A particle in a convex triangle

The vertices are A(0, 0), B(5, 3) and C(2, 3). Bound the lowest eigenvalue λ of the continuum −∇² with hard walls.

Bounds are rounded outwards (lower ones down, upper ones up), and mean energies are rounded up. Gaps and errors come from the printed bounds.

Each side has a linear function d that vanishes on it, and a point's distance from it is d/|∇d|.

side | function | length | value at (2, 2) | length/distance
AB | d₁ = 5y − 3x | √34 | 4 | 17/2
BC | d₂ = 3 − y | 3 | 1 | 3
CA | d₃ = 3x − 2y | √13 | 2 | 13/2

The area is S = 4.5, the perimeter P = 12.437, and the last column adds up to Q = 18.000. As d₁ + 3d₂ + d₃ = 9, the inradius is R ≤ 9/(√34 + 3 + √13) ≤ 0.7237. With j = 2.4048255… the first zero of J₀, the classical inequalities for convex regions give:

name | inequality | bound
Hersch | λ ≥ (π/2R)² | 4.711
Makai | λ ≥ (πP/4S)² | 4.711
Faber–Krahn | λ ≥ πj²/S | 4.037
Pólya–Szegő | λ ≤ j²Q/2S | 11.57
Pólya | λ ≤ (πP/2S)² | 18.85

Next, |∇ψ|² = (1/10)(∂xψ − 3∂yψ)² + (1/10)(3∂xψ + ∂yψ)². The longest chords in these directions are (1/2)×(1, −3) (between C and (5/2, 3/2)) and (9/7)×(3, 1) (between B and (8/7, 12/7)). On a chord t×v, the squared derivative along v costs at least π²/t², so λ ≥ π²(2/5 + 49/810) ≥ 4.544.

Barta's bound is the infimum of −∇²φ/φ for a positive φ. With φ = d₁ d₂^0.6 d₃^0.6 that ratio is

0.24/d₂² + 3.12/d₃² + 6/(d₁d₂) + 22.8/(d₁d₃) − 1.44/(d₂d₃).

Exact Bernstein coefficients on 19 triangles show it to be at least 4.17. At (2.3, 2.3), where d = (4.6, 0.7, 2.3), it is 4.204. This bound is below Makai's.

Crouzeix–Raviart elements prove λ₂ ≥ 11.9, so Temple's bound is mean − variance/(11.9 − mean). The trial states are d₁d₂d₃ times a polynomial. The mean energy and variance below belong to the polynomial that is best for Temple, and Rayleigh's upper bound has its own.

degree | terms | mean | variance | Temple | Rayleigh | gap/Rayleigh | time
0 | 1 | 9.680 | 86.3 | no bound | 9.680 | – | 6 ms
1 | 3 | 8.424 | 36.6 | no bound | 8.386 | – | 6 ms
2 | 6 | 7.919 | 12.47 | 4.786 | 7.616 | 37% | 9 ms
4 | 15 | 7.4342 | 3.02 | 6.757 | 7.294 | 7.4% | 20 ms
6 | 28 | 7.316 | 1.275 | 7.037 | 7.253 | 3.0% | 30 ms
8 | 45 | 7.318 | 0.933 | 7.114 | 7.24900 | 1.9% | 40 ms

Lehmann–Goerisch with 481 quintic finite-element functions gives 7.248339 ≤ λ ≤ 7.248352. Measured from the latter, Temple's error at degree 8 is about 210 times Rayleigh's. At C, with 123.7°, ψ grows as r^1.46, but these polynomials as r².